Ternary alloy on the bcc lattice: how to share the energy among clusters

The infinite bcc lattice consists of the integer points (x, y, z) with all three coordinates even or all odd, with metric R² = x² + y² + z². Each site holds an atom X, Y or Z. An X or Y has the energy −μ, and a pair of them has V, labelled by its symmetry class and species. Z has no energy.

class | R² | example | pairs per site
1 | 3 | (0,0,0) to (1,1,1) | 4

Bound the ground-state energy per site, E₀, for (V₁_XX, V₁_YY, V₁_XY, μ_X, μ_Y) = (4, 1, 2, 11, 4), (5, 2, −2, 1, 6) and (3, 2, 1, 5, 10).

With θ and P the fractions of sites and of ordered pairs that hold those species, the energy per site is E = 4V₁_XX P₁_XX + 4V₁_YY P₁_YY + 8V₁_XY P₁_XY − μ_X θ_X − μ_Y θ_Y. If a cluster's energy ε averages to E over its symmetry images, then E₀ ≥ min ε. Equal shares divide each coefficient by the number of such terms in the cluster. Optimized shares, from a linear program, move weight between terms that are congruent under the lattice's symmetries. Consistent marginals also allow differences of congruent products that are not in H, which average to zero too. Every bound is checked exactly on all states. The clusters need not be nested, and a site's letter also stands for its value.

sites | cluster | terms in θ_X, θ_Y, P₁_XX, P₁_YY, P₁_XY | states up to symmetry
4 | a (0,0,0), b (2,0,0), c (1,−1,1), d (1,1,1) | 4, 4, 4, 4, 8 | 21
5 | a (0,0,0), b (2,2,0), c (1,1,1), d (2,0,2), e (0,2,2) | 5, 5, 4, 4, 8 | 45
6 | a (1,1,−1), b (0,0,0), c (2,0,0), d (0,2,0), e (2,2,0), f (1,1,1) | 6, 6, 8, 8, 16 | 126
8 | a (1,1,−1), b (0,0,0), c (2,0,0), d (0,2,0), e (1,−1,1), f (−1,1,1), g (1,1,1), k (0,0,2) | 8, 8, 13, 13, 26 | 771

The 4-site cluster can be checked by hand. The table below lists its states up to symmetry, with their sums of the terms in θ_X, θ_Y, P₁_XX, P₁_YY, P₁_XY, and their energies.
For (4, 1, 2, 11, 4), equal shares for (θ_X, θ_Y, P₁_XX, P₁_YY, P₁_XY) are (−11/4, −1, 4, 1, 2), which gives ε₁ ≥ −11/2.
For (5, 2, −2, 1, 6), equal shares are (−1/4, −3/2, 5, 2, −2), which gives ε₂ ≥ −23/2.
For (3, 2, 1, 5, 10), equal shares are (−5/4, −5/2, 3, 2, 1), which gives ε₃ ≥ −5.

abcd | sums of its terms | 4ε₁ | 4ε₂ | 4ε₃
ZZZZ | 0, 0, 0, 0, 0 | 0 | 0 | 0
ZZZX | 1, 0, 0, 0, 0 | −11 | −1 | −5
ZZZY | 0, 1, 0, 0, 0 | −4 | −6 | −10
ZZXX | 2, 0, 0, 0, 0 | −22 | −2 | −10
ZZXY | 1, 1, 0, 0, 0 | −15 | −7 | −15
ZZYY | 0, 2, 0, 0, 0 | −8 | −12 | −20
ZXZX | 2, 0, 1, 0, 0 | −6 | 18 | 2
ZXZY | 1, 1, 0, 0, 1 | −7 | −15 | −11
ZXXX | 3, 0, 2, 0, 0 | −1 | 37 | 9
ZXXY | 2, 1, 1, 0, 1 | −2 | 4 | −4
ZXYY | 1, 2, 0, 0, 2 | −3 | −29 | −17
ZYZY | 0, 2, 0, 1, 0 | −4 | −4 | −12
ZYXX | 2, 1, 0, 0, 2 | −10 | −24 | −12
ZYXY | 1, 2, 0, 1, 1 | −7 | −13 | −13
ZYYY | 0, 3, 0, 2, 0 | −4 | −2 | −14
XXXX | 4, 0, 4, 0, 0 | 20 | 76 | 28
XXXY | 3, 1, 2, 0, 2 | 11 | 15 | 7
XXYY | 2, 2, 0, 0, 4 | 2 | −46 | −14
XYXY | 2, 2, 1, 1, 2 | 6 | −2 | −2
XYYY | 1, 3, 0, 2, 2 | 1 | −19 | −11
YYYY | 0, 4, 0, 4, 0 | 0 | 8 | −8

For (4, 1, 2, 11, 4), take species X where x ≡ 0 mod 2; otherwise species Z (2-site cell). Its moments (θ_X, θ_Y, P₁_XX, P₁_YY, P₁_XY) are (1/2, 0, 0, 0, 0), so E₀ ≤ −11/2. The table gives a lowest state of each cluster under equal shares, and its lower bounds. Gaps, in brackets, are relative to the ordering energy (a uniformly random configuration’s energy minus this one’s), −1 + 11/2 = 9/2. Consistent marginals gain nothing over optimized shares on these clusters. An entry “same” repeats the bound to its left.

sites | lowest state | equal | optimized
4 | ZZXX | −11/2 | same
5 | XXZXX | −44/5 (73%) | −11/2
6 | ZXXXXZ | −22/3 (41%) | −11/2
8 | ZXXXZZZX | −11/2 | same

So E₀ = −11/2. On 5 sites equal shares pick XXZXX, which, averaged over the cluster's symmetries, gives ⟨cˣ⟩ = 0 but ⟨aˣ⟩ = 1 (aˣ is 1 if a holds X, and otherwise 0), although these are congruent.

For (5, 2, −2, 1, 6), take species Y where x ≡ 0 mod 2; otherwise species X (2-site cell). Its moments are (1/2, 1/2, 0, 0, 1/2), so E₀ ≤ −23/2. Gaps, in brackets, are relative to the ordering energy, −1 + 23/2 = 21/2. Consistent marginals gain nothing over optimized shares on these clusters.

sites | lowest state | equal | optimized
4 | XXYY | −23/2 | same
5 | YYXYY | −13 (14%) | −23/2
6 | XYYYYX | −37/3 (7.9%) | −23/2
8 | XYYYXXXY | −23/2 | same

So E₀ = −23/2. On 5 sites equal shares pick YYXYY, which gives ⟨aˣcʸ⟩ = 0 but ⟨aʸcˣ⟩ = 1.

For (3, 2, 1, 5, 10), take species Y where x ≡ 0 mod 2; otherwise species Z (2-site cell). Its moments are (0, 1/2, 0, 0, 0), so E₀ ≤ −5. Gaps, in brackets, are relative to the ordering energy, −17/9 + 5 = 28/9. Consistent marginals gain nothing over optimized shares on these clusters.

sites | lowest state | equal | optimized
4 | ZZYY | −5 | same
5 | YYZYY | −8 (96%) | −5
6 | ZYYYYZ | −20/3 (54%) | −5
8 | ZYYYZZZY | −5 | same

So E₀ = −5. On 5 sites equal shares pick YYZYY, which gives ⟨cʸ⟩ = 0 but ⟨aʸ⟩ = 1.

The linear programs for the two largest clusters took 0.06 s on 6 sites and 0.3 s on 8 sites.